Quantum bond vibrations in a C₁₄H₁₂ skeleton with one five-membered ring and one eight-membered ring

In a Su–Schrieffer–Heeger model without Coulomb terms, 14 π electrons in all, each of spin ½, move on 14 carbon atoms, bonded along 1–2–3–4–5–6–7–8–9–10–3, 5–13–12–11–6, 11–14. The one-electron matrix h has −t on each of the 15 bonds, and each t is the coordinate of its own untruncated oscillator, with the potential (t − 1)²/κ and the quantum ω. In units of an unstrained bond's hopping, κ = 0.4 and ω = 0.2. Enclose the ground energy E, counted from the free oscillators' zero-point energy.

Bounds are rounded outwards (lower ones down, upper ones up), and both terms of a bond's energy are rounded so as to lower it. The tables' gaps come from the printed numbers.

At t = 1, det(x + h) = x²(x − 1)(x¹¹ + x¹⁰ − 14x⁹ − 14x⁸ + 71x⁷ + 69x⁶ − 160x⁵ − 146x⁴ + 155x³ + 127x² − 48x − 34). The occupied Hückel levels are −2.378, −1.945, −1.590, −1.197, −1.000, −0.720, 0, which before rounding give −17.661. A Lewis structure that doubles 1–2, 3–10, 4–5, 6–7, 8–9, 11–14, 12–13, at t = 1.4, gives E ≤ −7·2.4 = −16.8.

At any geometry the electrons' energy is at least −tr|X|, with X = h − μ, and tr|X| ≤ tr(A + XA⁻¹X)/2 for every matrix A > 0. That is quadratic in the t's, so H lies above a set of softened harmonic oscillators. For μ = 0 and a diagonal A, each atom adds −A/2. A bond gains −ct², with c the mean of 1/A on its two atoms, and its ground energy is −c/(1 − κc) + (ω/2)(√(1 − κc) − 1).
A = 1.9, as in McClelland's bound, gives E ≥ −14·0.95 − 15(0.6667 + 0.0112) = −23.4685. Better, take A = 1.3 on the two atoms with one bond, 1.8 on the eight atoms with two bonds and 2.2 on the four atoms with three bonds:
one bond of type 1–2: c = 155/234, 1 − κc = 86/117, energy −0.9012 − 0.0143
one bond of type 1–3: c = 175/286, 1 − κc = 108/143, energy −0.8102 − 0.0131
four bonds of type 2–2: c = 5/9, 1 − κc = 7/9, energy −0.7143 − 0.0119
seven bonds of type 2–3: c = 50/99, 1 − κc = 79/99, energy −0.633 − 0.0107
two bonds of type 3–3: c = 5/11, 1 − κc = 9/11, energy −0.5556 − 0.0096
So E ≥ −(2·1.3 + 8·1.8 + 4·2.2)/2 − 1·0.9155 − 1·0.8233 − 4·0.7262 − 7·0.6437 − 2·0.5652 = −23.1799.

From above, relaxing the bonds to t = 1 + κp, with p the bond order, moves the levels to −2.89, −2.38, −1.98, −1.48, −1.30, −0.98, −0.15, at an elastic cost of 2.365. From the unrounded levels, that determinant gives E ≤ −19.980, and mixing in states with one phonon and one electron–hole pair gives E ≤ −20.042 (30 ms). The unrounded levels' HOMO–LUMO gap goes from 0 to 0.268. The tables give upper minus lower bound relative to the upper bound's gain over Hückel, here 2.381. The choice A = |X|, with μ at the Fermi level, makes the inequality exact at one geometry. At the relaxed one its diagonal is 1.23, 1.70, 1.88, 1.47, 1.86, 1.77, 1.57, 1.56, 1.59, 1.53, 2.00, 1.54, 1.62, 1.05. The first two rows are worked above, and the last bound is a separate certificate with a full matrix A.
A | E ≥ | gap
a number | −23.4685 | 144%
by number of bonds | −23.1799 | 132%
|X| with every t ≈ 1.23 | no bound: A is singular | undefined
|X| at the relaxed geometry | no bound: the oscillators are unstable | undefined
optimized (7 ms) | −20.476 | 18%

The optimized A leaves frequencies of 0.51, 0.58, 0.59, 0.64, 0.71, 0.71, 0.72, 0.75, 0.79, 0.84, 0.85, 0.87, 0.88, 0.89, 0.90 times ω. Against the determinant it loses 0.496, 24% of that in the potential's minimum and 76% in zero-point energy, while the phonon admixture gains 0.062. Uncertified:
bonds | relaxed t | mean t in the lower bound
1–2 | 1.36 | 1.35
2–3 | 1.16 | 1.17
3–4 | 1.32 | 1.24
3–10 | 1.12 | 1.20
4–5 | 1.14 | 1.22
5–6 | 1.28 | 1.19
5–13 | 1.19 | 1.20
6–7, 8–9 | 1.14 | 1.23
6–11 | 1.16 | 1.16
7–8 | 1.34 | 1.26
9–10 | 1.35 | 1.27
11–12 | 1.17 | 1.17
11–14, 12–13 | 1.32 | 1.31

one change | range of relaxed t | E ≥, relaxed A | E ≥, optimized A | E ≤ | gap
ω = 0.03 | as above | unstable | −20.097 | −19.990 | 4.6%
ω = 0.3 | as above | unstable | −20.654 | −20.069 | 24%
ω = 0.5 | as above | unstable | −20.969 | −20.116 | 35%
ω = 1 | as above | unstable | −21.649 | −20.208 | 57%
κ = 0.1 | 1.03 to 1.09 | unstable | −18.464 | −18.251 | 36%
κ = 0.2 | 1.07 to 1.18 | unstable | −19.150 | −18.845 | 26%
κ = 0.3 | 1.10 to 1.27 | unstable | −19.818 | −19.442 | 21%
κ = 1.2 | 1.30 to 2.13 | unstable | −25.670 | −24.985 | 9.4%
κ = 1.5 | 1.36 to 2.43 | unstable | −27.633 | −26.895 | 8.0%